Checking a proposed bound for the XYZ model on an open chain of five sites

Each site has a spin ½ with Pauli matrices X, Y, Z, and a string is a product of these. A bound on the lowest eigenvalue E₀ is claimed by adding the numbered lines. Is the proof sound, and is the claim true?
  (a) H = X₁X₂ + X₂X₃ + X₃X₄ + X₄X₅ + 2Y₁Y₂ + 3Y₂Y₃ + 3Y₃Y₄ + 2Y₄Y₅ + Z₁Z₂ + 2Z₂Z₃ + 2Z₃Z₄ + Z₄Z₅
    (1) X₁X₂ ≥ −1
    (2) Z₁Z₂ + X₂X₃ ≥ −√2, as these anticommute
    (3) 2Y₁Y₂ + 2Z₂Z₃ + 3Y₃Y₄ ≥ −√17, as these anticommute
    (4) 3Y₂Y₃ + 2Z₃Z₄ ≥ −√13, as these anticommute
    (5) X₃X₄ + 2Y₄Y₅ ≥ −√5, as these anticommute
    (6) X₄X₅ ≥ −1
    (7) Z₄Z₅ ≥ −1
    Claim: E₀ ≥ −3 − √2 − √5 − √13 − √17
  (b) H = X₁X₂ + X₂X₃ + 3X₃X₄ + 3X₄X₅ + 2Y₁Y₂ − 2Y₂Y₃ + 3Y₃Y₄ + 2Y₄Y₅ + 2Z₁Z₂ + 2Z₂Z₃ + 4Z₃Z₄ + 4Z₄Z₅
    (1) X₂X₃ − 2Y₂Y₃ + 2Z₂Z₃ ≥ −3, as the strings commute, and their product keeps the three terms from all being negative
    (2) X₁X₂ ≥ −1
    (3) 2Z₁Z₂ ≥ −2
    (4) 2Y₁Y₂ ≥ −2
    (5) 3X₃X₄ + 2Y₄Y₅ ≥ −√13, as these anticommute
    (6) 4Z₃Z₄ + 3X₄X₅ ≥ −5, as these anticommute
    (7) 3Y₃Y₄ + 4Z₄Z₅ ≥ −5, as these anticommute
    Claim: E₀ ≥ −18 − √13

Proved bounds are rounded outwards (lower ones down, upper ones up). Percentages come from the rounded numbers as printed.

(a) Line by line:
(1) (X₁X₂)² = 1, so the minimum is −1.
(2) (Z₁Z₂ + X₂X₃)² = 2, so the minimum is −√2.
(3) Y₁Y₂ and Y₃Y₄ commute, and leave the cross term 2(2Y₁Y₂)(3Y₃Y₄) = 12Y₁Y₂Y₃Y₄. The square is 17 + 12Y₁Y₂Y₃Y₄, so the minimum is −√29, not −√17.
(4) (3Y₂Y₃ + 2Z₃Z₄)² = 13, so the minimum is −√13.
(5) (X₃X₄ + 2Y₄Y₅)² = 5, so the minimum is −√5.
(6) (X₄X₅)² = 1, so the minimum is −1.
(7) (Z₄Z₅)² = 1, so the minimum is −1.
The left sides add up to H. With line (3) corrected, the argument proves only E₀ ≥ −1 − √2 − √29 − √13 − √5 − 1 − 1 = −3 − √2 − √5 − √13 − √29 ≥ −15.6410, against the claimed −3 − √2 − √5 − √13 − √17 ≈ −14.3789.

For an upper bound, start from the uniform mixture with Y₁Y₂ = Y₂Y₃ = Y₃Y₄ = Y₄Y₅ = −1. With c = cos θ and s = sin θ, U = exp(iθG/2) has U†PU = cP + i·sPG if P anticommutes with G. Apply U in turn for
  G = Z₂X₃Y₄, c₁ = 15/17, s₁ = −8/17
  G = Y₂X₃Z₄, c₂ = 15/17, s₂ = −8/17
  G = Z₁X₂Y₃, c₃ = 12/13, s₃ = −5/13
  G = Y₃X₄Z₅, c₄ = 12/13, s₄ = −5/13
Only products of the fixed strings have nonzero means in the starting state, so ⟨X₁X₂⟩ = c₁c₂s₃ = −1125/3757, ⟨X₂X₃⟩ = s₁c₂c₃c₄ = −17280/48841, ⟨X₃X₄⟩ = c₁s₂c₃c₄ = −17280/48841, ⟨X₄X₅⟩ = c₁c₂s₄ = −1125/3757, ⟨Y₁Y₂⟩ = −c₁ = −15/17, ⟨Y₂Y₃⟩ = −c₂c₃ = −180/221, ⟨Y₃Y₄⟩ = −c₁c₄ = −180/221, ⟨Y₄Y₅⟩ = −c₂ = −15/17, ⟨Z₁Z₂⟩ = c₂s₃ = −75/221, ⟨Z₂Z₃⟩ = s₁c₄ = −96/221, ⟨Z₃Z₄⟩ = s₂c₃ = −96/221, ⟨Z₄Z₅⟩ = c₁s₄ = −75/221. This gives ⟨H⟩ = −1125/3757 − 17280/48841 − 17280/48841 − 1125/3757 + 2·(−15/17) + 3·(−180/221) + 3·(−180/221) + 2·(−15/17) − 75/221 + 2·(−96/221) + 2·(−96/221) − 75/221 ≤ −12.1390. That does not contradict the claim.

On any set of mutually anticommuting strings P, Σ⟨P⟩² ≤ 1, because the operator Σ⟨P⟩P has the mean Σ⟨P⟩² and squares to that same number. These inequalities can be added with weights. The weighted sets
  1 × {X₂X₃, Y₁Y₂}
  1 × {Y₁Y₂, Z₂Z₃}
  1 × {X₁X₂, Y₂Y₃}
  1 × {Y₂Y₃, Z₁Z₂}
  1 × {X₃X₄, Y₂Y₃}
  1 × {Y₃Y₄, Z₂Z₃}
  1 × {X₄X₅, Y₃Y₄}
  1 × {Y₃Y₄, Z₄Z₅}
  2 × {Y₄Y₅, Z₃Z₄}
add up to ⟨X₁X₂⟩² + ⟨X₂X₃⟩² + ⟨X₃X₄⟩² + ⟨X₄X₅⟩² + 2⟨Y₁Y₂⟩² + 3⟨Y₂Y₃⟩² + 3⟨Y₃Y₄⟩² + 2⟨Y₄Y₅⟩² + ⟨Z₁Z₂⟩² + 2⟨Z₂Z₃⟩² + 2⟨Z₃Z₄⟩² + ⟨Z₄Z₅⟩² ≤ 10. By Cauchy–Schwarz, with each squared coupling divided by its coefficient in that sum,
  ⟨H⟩² ≤ 10·(1 + 1 + 1 + 1 + 4/2 + 9/3 + 9/3 + 4/2 + 1 + 4/2 + 4/2 + 1) = 200,
so E₀ ≥ −10√2 ≥ −14.1422. The claim is true, though its proof was not sound.

Hence −14.1422 ≤ E₀ ≤ −12.1390, a gap of 17% of the trial energy's depth below the spectrum's mean (at 0). Numerically (uncertified) E₀ ≈ −12.9293, so the lower bound has 61% of the slack.

(b) Line by line:
(1) (X₂X₃)(−Y₂Y₃) = Z₂Z₃, so when the first two terms are negative the third is positive. The cheapest term to give up leaves −3.
(2) (X₁X₂)² = 1, so the minimum is −1.
(3) (2Z₁Z₂)² = 4, so the minimum is −2.
(4) (2Y₁Y₂)² = 4, so the minimum is −2.
(5) (3X₃X₄ + 2Y₄Y₅)² = 13, so the minimum is −√13.
(6) (4Z₃Z₄ + 3X₄X₅)² = 25, so the minimum is −5.
(7) (3Y₃Y₄ + 4Z₄Z₅)² = 25, so the minimum is −5.
The left sides add up to H. So the proof is sound, and E₀ ≥ −18 − √13 ≥ −21.6056.

For an upper bound, take these blocks side by side (unnormalized, with Z = 1 on ↑):
  3|↑↓⟩ − 2|↓↑⟩ on sites 1 and 2, with ⟨X₂⟩ = ⟨Y₂⟩ = 0, ⟨Z₂⟩ = −5/13, ⟨X₁X₂⟩ = ⟨Y₁Y₂⟩ = −12/13, ⟨Z₁Z₂⟩ = −1
  2|↑↑↓⟩ − 5|↑↓↑⟩ + 2|↓↑↑⟩ on sites 3, 4 and 5, with ⟨X₃⟩ = ⟨Y₃⟩ = 0, ⟨Z₃⟩ = 25/33, ⟨X₃X₄⟩ = ⟨Y₃Y₄⟩ = ⟨X₄X₅⟩ = ⟨Y₄Y₅⟩ = −20/33, ⟨Z₃Z₄⟩ = ⟨Z₄Z₅⟩ = −25/33
A term's mean is the product of its parts' means in the blocks. This gives ⟨H⟩ = −12/13 + 3·(−20/33) + 3·(−20/33) + 2·(−12/13) + 3·(−20/33) + 2·(−20/33) + 2·(−1) + 2·(−5/13)·(25/33) + 4·(−25/33) + 4·(−25/33) = −7756/429 ≤ −18.0792.

Hence −21.6056 ≤ E₀ ≤ −18.0792, a gap of 20% of the trial energy's depth below the spectrum's mean (at 0). Numerically E₀ ≈ −18.4281, so the lower bound has 90% of the slack.